Onsager's bound for Lr

In atomic units and in the continuum, 103 electrons around a fixed charge 103 have H = Σ (pᵢ²/2 − 103/rᵢ) + Σ 1/rᵢⱼ, with 5253 pairs. Bound the lowest energy E.

Final and intermediate bounds are rounded outwards (lower ones down, upper ones up), with their coefficients rounded in the safe direction. Gaps and percentages come from the printed numbers.

1. Bare shells. The repulsion is positive and can be dropped. The levels −10609/(2n²), with 2n² places each, fill as 2, 8, 18, 32, 43, so E ≥ −(10609/2)·(2 + 8/4 + 18/9 + 32/16 + 43/25) ≥ −51560.

2. Screened shells. Let v = δ/(e^(δr) − 1). Lowering the centrifugal 1/r² to v² + δv makes −103v solvable (Eckart), with levels −(103/n − nδ/2)²/2 for all ℓ < n. Once n²δ ≥ 206 a level counts as 0, which is higher. Their filled sum is at least
S = −(103 − δ/2)² − 4(103/2 − δ)² − 9(103/3 − 3δ/2)² − 16(103/4 − 2δ)² − (43/2)(20.6 − 5δ/2)² = −51559.74 + 10609δ/2 − 1783δ²/8.
A cloud with potential Q(1/r − v) turns p²/2 − 103/r into Q/103 of the screened operator plus 1 − Q/103 of the bare one, and each is filled separately.

3. Onsager's inequality. The kernel (1 − e^(−μr))/r < 1/r is positive definite, and completing its square about a potential u(r)/r with u(0) = 0 gives Σ 1/rᵢⱼ ≥ Σ u(rᵢ)/rᵢ − ½∫(u′² + u″²/μ²)dr − 103μ/2. For u = Q(1 − rv) the integral term is Q²(δ + δ³/(5μ²))(15 − π²)/36, and (15 − π²)/36 < 1/7. The best μ/δ is near (4Q²/3605)^(1/3). The rows show the best Q from a scan of integers, and a few others.
Q = 51, μ = 1.4δ: E ≥ (51/103)S − (52/103)·51560 − (2601/7 + 2601/(35·1.4²) + 103·1.4/2)δ ≥ −51560 + 2144δ − 110.4δ², at least −41160 for δ = 9.7.
Q = 77, μ = 1.9δ: E ≥ (77/103)S − (26/103)·51560 − (5929/7 + 5929/(35·1.9²) + 103·1.9/2)δ ≥ −51560 + 2973δ − 166.7δ², at least −38310 for δ = 8.9.
Q = 103, μ = 2.3δ: E ≥ S − (10609/7 + 10609/(35·2.3²) + 103·2.3/2)δ ≥ −51560 + 3613δ − 222.9δ², at least −36920 for δ = 8.1.

4. A trial state. For this bound, take the filling 1s² 2p⁶ 2s² 3d¹⁰ 3s² 3p⁶ 4f¹⁴ 4s² 4p⁶ 4d¹⁰ 5g¹⁸ 5s² 5p⁶ 5d¹⁰ 5f⁷, which needn't be the atom's own. Average over determinants and drop exchange. By Newton's theorem each pair repels by at most ⟨1/r⟩ of its later member, so each subshell sees a point charge Z* and can be hydrogenic. Within a nodeless one there is a further factor 1 − C(4n, 2n)/16ⁿ, at most 5/8 for 1s, 0.73 for 2p, 0.78 for 3d, 0.81 for 4f and 0.83 for 5g. Some combination of hydrogenic 4f and 5f is orthogonal to the 4f already chosen, and serves as 5f with energy at most −Z*²/50; likewise for 2s, 3s, 3p, 4s, 4p, 4d, 5s, 5p and 5d.
1s²: Z* = 103 − 5/16 = 102.6875, energy −2·102.6875²/2 ≤ −10544
2p⁶: Z* = 103 − 2 − 2.5·0.73 = 99.175, energy −6·99.175²/8 ≤ −7376
2s²: Z* = 103 − 8 − 0.5 = 94.5, energy −2·94.5²/8 ≤ −2232
3d¹⁰: Z* = 103 − 10 − 4.5·0.78 = 89.49, energy −10·89.49²/18 ≤ −4449
3s²: Z* = 103 − 20 − 0.5 = 82.5, energy −2·82.5²/18 ≤ −756
3p⁶: Z* = 103 − 22 − 2.5 = 78.5, energy −6·78.5²/18 ≤ −2054
4f¹⁴: Z* = 103 − 28 − 6.5·0.81 = 69.735, energy −14·69.735²/32 ≤ −2127
4s²: Z* = 103 − 42 − 0.5 = 60.5, energy −2·60.5²/32 ≤ −228
4p⁶: Z* = 103 − 44 − 2.5 = 56.5, energy −6·56.5²/32 ≤ −598
4d¹⁰: Z* = 103 − 50 − 4.5 = 48.5, energy −10·48.5²/32 ≤ −735
5g¹⁸: Z* = 103 − 60 − 8.5·0.83 = 35.945, energy −18·35.945²/50 ≤ −465
5s²: Z* = 103 − 78 − 0.5 = 24.5, energy −2·24.5²/50 ≤ −24
5p⁶: Z* = 103 − 80 − 2.5 = 20.5, energy −6·20.5²/50 ≤ −50
5d¹⁰: Z* = 103 − 86 − 4.5 = 12.5, energy −10·12.5²/50 ≤ −31
5f⁷: Z* = 103 − 96 − 3 = 4, energy −7·4²/50 ≤ −2.2
The sum is −31671.2, and rounding up, E ≤ −31670.

Result: −36920 ≤ E ≤ −31670. Relative to the trial state's total binding, 31670, the gaps are 62.8% (no repulsion) and 16.6% (Onsager). Screening with Q = 103 closes 73.6% of the first gap.

Uncertified slack: at Q = 103 and δ = 8.1 the true one-particle levels are 1s² −4896, 2s² −942, 2p⁶ −936, 3s² −246, 3p⁶ −241, 3d¹⁰ −230, 4s² −46, 4p⁶ −41, 4d¹⁰ −32, 4f¹⁴ −18, 5s² −0.061, with 41 left near zero. They sum to about −22440, against S ≈ −23216, so step 2 loses 776. A numerical mean field with exchange gives −33558, which is 1888 below the trial bound. That leaves 2586 of the gap 5250 to Onsager's step and that estimate's own error.